CH₃ torsion in (E)-1-bromopropene: the A–E splitting

The CH₃ group of (E)-1-bromopropene (SMILES C/C=C/Br) turns about its C–C bond. In cm⁻¹, on 2π-periodic functions,

H = −6.94 d²/dφ² + V, V = 711(1 − cos 3φ)/2 − 5(1 − cos 6φ)/2.

V was fitted to MP2/def2-TZVP energies along a relaxed scan, and F = 6.94 comes from the reduced moment of inertia; the rounded numbers define H.

H mixes the waves exp(imφ) only within a class of m modulo 3. Let E_A and E_E be the lowest levels for m ≡ 0 and m ≡ 1, and bound δ = E_E − E_A. All claims are about this model, not about experiment.

Bounds, including derived ones, are rounded outwards (lower ones down, upper ones up). Widths, ratios and the difference of two Ritz values come from the printed numbers.

With c = cos 3φ, V = 350.5 − 355.5c + 5c² ≥ 0. The positive function exp(bc) has local energy Hψ/ψ = V + 62.46(bc − b²(1 − c²)). At b = 1.54 that is 202.3699 − 259.3116c + 153.1301c², least at c = 0.847, so by Barta's inequality both levels are at least 92.58.

In plane waves the diagonal is 6.94m² + 353, and m is coupled to m ± 3 by −177.75 and to m ± 6 by 1.25. For E_E keep the 5 waves m = −5, −2, 1, 4, 7, whose diagonal entries are 526.5, 380.76, 359.94, 464.04, 693.06. The lowest eigenvector of this block is about (0.242, 0.581, 0.667, 0.383, 0.114), and gives E_E ≤ 103.57.

Since V ≥ 0 and E_E ≤ 103.6, on the omitted waves H − E_E is at least the diagonal matrix 6.94m² − 103.6, which is 340.56 at m = −8, 590.4 at m = 10, 736.14 at m = −11 and 1069.26 at m = 13, and larger beyond. Eliminating them (a Schur complement) therefore takes at most Σₘ H_am H_mb/(6.94m² − 103.6) from the block, as a matrix in a and b. The corners lose 177.75²/340.56 + 1.25²/736.14 = 92.776 at m = −5 and 177.75²/590.4 + 1.25²/1069.26 = 53.516 at m = 7; the off-diagonal entries beside them lose −0.652 and −0.376, and the diagonal loses 0.00459 at m = −2 and 0.00265 at m = 4. With 96.16 subtracted from its diagonal, the lowered block has the positive pivots 337.6, 191.7, 100.2, 56.51, 0.38. So E_E ≥ 96.16.

Keeping more waves of least |m| in each class gives:

waves | E_A | E_E | δ | width/final δ | time
1 | ≤ 353.0 | ≤ 360.0 | no bound | – | 2 ms
3 | [−18, 132] | [−494, 136] | [−626, 154] | 320000 | 7 ms
5 | [98.11, 102.53] | [96.16, 103.57] | [−7, 6] | 5300 | 20 ms
7 | [100.08, 100.20] | [100.04, 100.27] | [−0.16, 0.19] | 140 | 30 ms
9 | [100.1145, 100.1158] | [100.1165, 100.1197] | [0.0007, 0.0052] | 1.8 | 50 ms
11 | [100.1147479, 100.1147550] | [100.117207, 100.117230] | [0.002452, 0.002483] | 0.013 | 70 ms
13 | [100.114748908, 100.114748929] | [100.117210720, 100.117210800] | [0.00246179, 0.00246190] | 4.5×10⁻⁵ | 100 ms

With 1 wave the omitted floor, 62.46 at |m| = 3, is not above the rounded upper bound 353, so E_A has no Schur bound. Barta's bound misses E_A by 7.5, or 3000 times δ, and the Schur bound overtakes it with 5 waves. The two levels' brackets separate with 9 waves. The difference of two Ritz values is no bound: with 7 waves it is 0.070. For (E)-1-bromopropene the splitting is 73.802 to 73.806 MHz, 0.000355 of the free rotor's value 6.94 cm⁻¹.

Changing one thing at a time:

change | waves | E_A | δ | lower end/0.00246179
CD₃ (F = 4.28) | 17 | [79.284, 79.285] | [5.629×10⁻⁵, 5.630×10⁻⁵] | 0.0229
CT₃ (F = 3.38) | 19 | [70.692, 70.693] | [6.261×10⁻⁶, 6.262×10⁻⁶] | 0.00254
cos 6φ term dropped | 13 | [101.29, 101.30] | [0.00237844, 0.00237862] | 0.966
coefficient 711 lowered to 600 | 13 | [91.442, 91.443] | [0.006460, 0.006461] | 2.62
coefficient 711 raised to 820 | 15 | [107.98, 107.99] | [0.001014, 0.001015] | 0.412

Without the term in cos 6φ H is Mathieu's operator with q = 711/62.46 ≈ 11.3833. The deep-well formula 374.76·√(2/π)·q^(3/4)·exp(−4√q) gives 0.002552, which is 1.07 times the certified 0.00237844.

Gaps and ratios use the printed bounds unless stated. Intermediate decimals and uncertified values are each rounded from full precision. The final splitting is the row with 13 waves.